³²Al in the d5/2–s1/2–d3/2 shell model with a Gaussian force, spin 2

³²Al is modelled as five protons and eleven neutrons outside an inert ¹⁶O core, in the finite basis of the orbits 0d5/2, 1s1/2 and 0d3/2 at ε = 0, 0.9 and 5.1 MeV. They interact only through the force v exp(−r₁₂²/(0.6 b)²), for oscillator orbitals of length b, with v = −72, −48, 24 and 120 MeV in triplet-even, singlet-even, triplet-odd and singlet-odd states. Bound E, the lowest of the 252 levels with spin I = 2.

After allowing for any numerical error, bounds are rounded outwards (lower ones down, upper ones up). Gaps come from the printed numbers, and each set of other percentages is rounded to sum to 100%, counting any unlisted rest.

Diagonal elements of the interaction V, in MeV:
d5/2–d5/2, J = 0…5: −1.52, −0.50, −0.29, −0.68, −0.13, −1.63
d5/2–s1/2, J = 2, 3: −0.06, −1.43 (T = 0) and −0.50, 0.17 (T = 1)
d5/2–d3/2, J = 1…4: −2.88, −1.36, −0.48, −1.63 (T = 0) and 0.31, −0.03, 0.11, −0.85 (T = 1)
s1/2–s1/2, J = 0, 1: −1.35, −2.02
s1/2–d3/2, J = 1, 2: −1.43, −0.52 (T = 0) and 0.17, −0.28 (T = 1)
d3/2–d3/2, J = 0…3: −0.91, −0.54, −0.16, −1.28
Between J = 0 pairs in d5/2, s1/2, d3/2, V ≈ [−1.52, −0.53, −1.49; −0.53, −1.35, −0.43; −1.49, −0.43, −0.91].

Average over all determinants of protons (d5/2)⁵, neutrons (d5/2)⁶ (s1/2)² (d3/2)³. Pair counts times means of the unrounded V, isospin 0 then 1, are 17.5·(−1.15360) + 37.5·(−0.27485) for d5/2–d5/2, 5·(−0.86015) + 17·(−0.11071) for d5/2–s1/2, 7.5·(−1.39710) + 25.5·(−0.25466) for d5/2–d3/2, 1·(−1.34646) for s1/2–s1/2, 6·(−0.11071) for s1/2–d3/2 and 3·(−0.28831) for d3/2–d3/2. With Σε = 17.1, this centroid, taken without regard to spin, is −39.43.

H is the sum over 120 pairs of V + (ε₁ + ε₂)/15, whose lowest eigenvalues, with their (J, T), are at least −4.279 (1, 0), −2.794 (0, 1), −2.223 (3, 0), −2.019 (2, 0), −1.886 (1, 0), −1.635 (5, 0), −1.457 (1, 0) and −1.340 (2, 1). So E ≥ 120·(−4.279) ≥ −513.48. By Yang's bound one pair state holds at most 16·10/(2·24) = 10/3 pairs, so filling the multiplets gives E ≥ 10·(−4.279) + 10·(−2.794) + (70/3)·(−2.223) + (50/3)·(−2.019) + 10·(−1.886) + (110/3)·(−1.635) + 10·(−1.457) + (10/3)·(−1.340) ≥ −254.10.

Minimizing ⟨H⟩ over two-body density matrices that obey necessary conditions gives a lower bound. Coupled to good angular momentum, the matrix has 63 entries, with ⟨I²⟩ = 6 (which fixes the spin only on average) and ⟨T²⟩ ≥ 12. D, Q and G require ⟨O†O⟩ ≥ 0 for O = aa, a†a† and a†a, and T1 and T2 require ⟨O†O + OO†⟩ ≥ 0 for a†a†a† and a†a†a, in blocks labelled by the rank and isospin of O. Where a row's optimum clearly violates a block not yet imposed, one is named. The last row gives up isospin averaging, to fix exactly Z = 5 valence protons.
conditions | blocks, largest size | E ≥ | gap | violated eigenvalue | time
D | 10, 5 | −252.87 | 4693% | G(1, 0): −6.4 | 40 ms
DQ | 20, 5 | −84.02 | 958% | G(1, 0): −1.6 | 50 ms
DG | 22, 8 | −53.67 | 286% | Q(1, 0): −0.23 | 70 ms
DQG | 32, 8 | −47.25 | 144% | T2(5/2, 1/2): −0.15 | 90 ms
+T1 | 45, 22 | −46.76 | 133% | T2(5/2, 1/2): −0.099 | 0.2 s
+T2 | 60, 66 | −44.73 | 88% | – | 1 s
+sharp Z | 64, 130 | −41.99 | 28% | – | 27 s
From above, diagonalization (1,039 states, 0.3 s) gives −40.73. So −41.99 ≤ E ≤ −40.73 MeV, with the lower bound from the +sharp Z row, whose own certificate isn't printed. Gaps to that upper bound are shares of 4.52 MeV, the depth of V's lowest eigenvalue.

In the trial state, the DQG certificate's squares make up its gap of 6.52 MeV (Q 50%, G 48%, D 2%). Of its 12 G blocks, these matter most. Listed, from unrounded values, are the lowest eigenvalue at the DQ optimum, the MeV lost if the block is dropped, its squares' value in the trial state, and the main transitions in its leading square.
block | eigenvalue | loss | value | transitions
(1, 0) | −1.64 | 7.4 | 1.60 | 60% d3/2→d5/2, 15% d5/2→d5/2, 11% s1/2→s1/2
(2, 0) | −1.32 | 3.1 | 0.76 | 49% d3/2→d5/2, 22% s1/2→d5/2, 20% d3/2→d3/2
(3, 0) | −1.11 | 2.2 | 0.78 | 66% d3/2→d5/2, 16% d3/2→d3/2, 16% d5/2→d5/2

The orbits' occupations (uncertified), and the number of pairs in the fullest J = 0 isotriplet:
optimum | d5/2 | s1/2 | d3/2 | pairs
DQ | 9.01 | 2.92 | 4.07 | 12.29
DQG | 9.81 | 2.40 | 3.79 | 2.42
+T1 | 9.64 | 2.55 | 3.81 | 2.27
+T2 | 10.27 | 2.59 | 3.14 | 2.62
diagonalization | 10.38 | 2.47 | 3.15 | 2.48

With ⟨H⟩ ≤ −40.73 added, the last rung proves that the lowest state has, on average, 8.99 to 10.96 nucleons in d5/2, 1.76 to 3.82 in s1/2 and 2.99 to 3.77 in d3/2.